A particle in a polyomino of 19 squares

· · A · · ·
· · B · · ·
C D E F G H
I J K L M ·
N O P Q R ·
· · · S · ·

A to S are unit squares. Bound the lowest eigenvalue λ of the continuum −∇² in the lettered region, with ψ = 0 on its walls. Which shared edges matter most to the lower bound?

Bounds are rounded outwards (lower ones down, upper ones up). Gaps, losses and percentages come from the printed bounds.

Enlarging the region lowers λ, so the enclosing 6×6 box gives λ ≥ π²(1/36 + 1/36) ≥ 0.5483. Rounding it into a disc of the same area 19 also lowers it (Faber–Krahn), so λ ≥ 2.4048²π/19 ≥ 0.9562. Along a wall-to-wall chord of length ℓ, the kinetic energy is at least π²/ℓ² per unit probability. Summed over the axis-parallel chords through a point, 1/ℓ² is 1/36 + 1/25 = 61/900 in E; 1/25 + 1/25 = 2/25 in K and P; 1/36 + 1/16 = 13/144 in F; 1/25 + 1/16 = 41/400 in L and Q; 1/36 + 1/9 = 5/36 in C, D and G; 1/25 + 1/9 = 34/225 in I, J, M, N, O and R; and no less in A, B, H and S. So λ ≥ 61π²/900 ≥ 0.6689.

The inscribed 5×3 rectangle CDEFGIJKLMNOPQR gives λ ≤ 34π²/225 ≤ 1.492. A better trial state mixes the normalized ground states of three rectangles, each extended by zero: u₁ on CDEFGIJKLMNOPQR (5×3, level 1.492), u₂ on ABEKP (1×5, level 10.27) and u₃ on FLQS (1×4, level 10.49). Where they overlap, (∫uᵢuⱼ, ∫∇uᵢ·∇uⱼ) is (0.413, 0.327) for u₁u₂; (0.406, 0.412) for u₁u₃. These are rounded to the safe side, and ψ = 50u₁ + 2u₂ + u₃ has ∫ψ² ≥ 2628.2 and ∫|∇ψ|² ≤ 3888.17, so λ ≤ 1.480.

Hersch's method gives each shared edge its own number p, and adds p∫ψ² over that edge to the energy on one side and −p∫ψ² on the other, which changes nothing in total. Each square then separates into intervals with these Robin coefficients at their ends (∞ at walls), and λ is at least the lowest square's level. The table gives each interval's two coefficients and its ground state, with rounded constants and coordinates measured within the square, and adds up the exact levels, each rounded down.

square | x ends: ground state | y ends: ground state | level ≥
A | (∞, ∞): sin(πx) | (−2.93, ∞): sinh(2.91(1−y)) | 9.869 − 8.485 = 1.384
B | (∞, ∞): sin(πx) | (−2.91, 2.93): sinh(2.91(1−y) + 2.8) | 9.869 − 8.468 = 1.401
C | (∞, −0.91): sin(0.515x) | (−0.6, ∞): sin(1.05(1−y)) | 0.265 + 1.108 = 1.373
D | (0.91, −0.47): sin(0.104x + 0.11) | (−0.5, ∞): sin(1.17(1−y)) | 0.010 + 1.358 = 1.368
E | (0.47, 0.41): cos(0.905x − 0.48) | (−0.49, 2.91): sin(0.736(1−y) + 0.25) | 0.818 + 0.541 = 1.359
F | (−0.41, 0.8): sin(0.234(1−x) + 0.28) | (−0.52, ∞): sin(1.14(1−y)) | 0.054 + 1.309 = 1.363
G | (−0.8, 2.93): sinh(0.354(1−x) + 0.12) | (−0.44, ∞): sin(1.23(1−y)) | −0.126 + 1.503 = 1.377
H | (−2.93, ∞): sinh(2.91(1−x)) | (∞, ∞): sin(πy) | −8.485 + 9.869 = 1.384
I | (∞, −0.91): sin(0.515x) | (0.62, 0.6): cos(1.05y − 0.53) | 0.265 + 1.105 = 1.370
J | (0.91, −0.26): sin(0.582x + 0.57) | (0.63, 0.5): cos(1.01y − 0.56) | 0.338 + 1.028 = 1.366
K | (0.26, 0.16): cos(0.635x − 0.39) | (0.56, 0.49): cos(0.982y − 0.52) | 0.403 + 0.963 = 1.366
L | (−0.16, 0.8): cos(0.648x + 0.24) | (0.51, 0.52): cos(0.973y − 0.48) | 0.419 + 0.947 = 1.366
M | (−0.8, ∞): sin(0.759(1−x)) | (0.43, 0.44): cos(0.900y − 0.45) | 0.576 + 0.810 = 1.386
N | (∞, −0.89): sin(0.568x) | (∞, −0.62): sin(1.03y) | 0.322 + 1.057 = 1.379
O | (0.89, −0.26): sin(0.573x + 0.57) | (∞, −0.63): sin(1.02y) | 0.328 + 1.031 = 1.359
P | (0.26, −0.08): cos(0.387x − 0.59) | (∞, −0.56): sin(1.10y) | 0.150 + 1.209 = 1.359
Q | (0.08, 1.05): cos(0.931x − 0.086) | (2.93, −0.51): sin(0.710y + 0.24) | 0.866 + 0.504 = 1.370
R | (−1.05, ∞): sinh(0.389(1−x)) | (∞, −0.43): sin(1.24y) | −0.152 + 1.527 = 1.375
S | (∞, ∞): sin(πx) | (∞, −2.93): sinh(2.91y) | 9.869 − 8.485 = 1.384

Hence λ ≥ 1.359, set by E, O and P. Subdividing tightens this. Each row below uses the optimal p on its grid for the lower bound, and Rayleigh–Ritz with piecewise biquadratic functions for the upper one. Graded parts grow as 1:3:5:… from both ends.

parts per side | numbers p | functions | lower | upper | gap/upper | time
1 | 26 | 53 | 1.366 | 1.419 | 3.7% | 8 ms
2 equal | 128 | 257 | 1.378 | 1.412 | 2.4% | 20 ms
4 equal | 560 | 1121 | 1.392 | 1.409 | 1.2% | 50 ms
8 equal | 2336 | 4673 | 1.4003 | 1.4077 | 0.53% | 0.2 s
8 graded | 2336 | 4673 | 1.4036 | 1.4070 | 0.24% | 0.3 s
16 graded | 9536 | 19073 | 1.40587 | 1.40685 | 0.070% | 1.0 s

The certificate's 1.359 closes 89% of the gap between Faber–Krahn's 0.9562 and the upper bound 1.40685.

The undivided squares give 1.366 with optimal p. Here one edge at a time is held at p = 0, a plain Neumann cut, and the others are re-optimized.

edge | size of its best p | λ ≥ | loss
B–E | 2.92 | 1.212 | 0.154
Q–S | 2.93 | 1.253 | 0.113
L–M | 0.81 | 1.288 | 0.078
K–P | 0.56 | 1.288 | 0.078
I–J | 0.91 | 1.290 | 0.076
E–K | 0.49 | 1.300 | 0.066
J–O | 0.63 | 1.308 | 0.058
F–L | 0.52 | 1.315 | 0.051
L–Q | 0.51 | 1.315 | 0.051
Q–R | 1.05 | 1.317 | 0.049
D–J | 0.50 | 1.324 | 0.042
D–E | 0.48 | 1.342 | 0.024
J–K | 0.26 | 1.343 | 0.023
C–D | 0.91 | 1.346 | 0.020

No other edge costs more than the last row.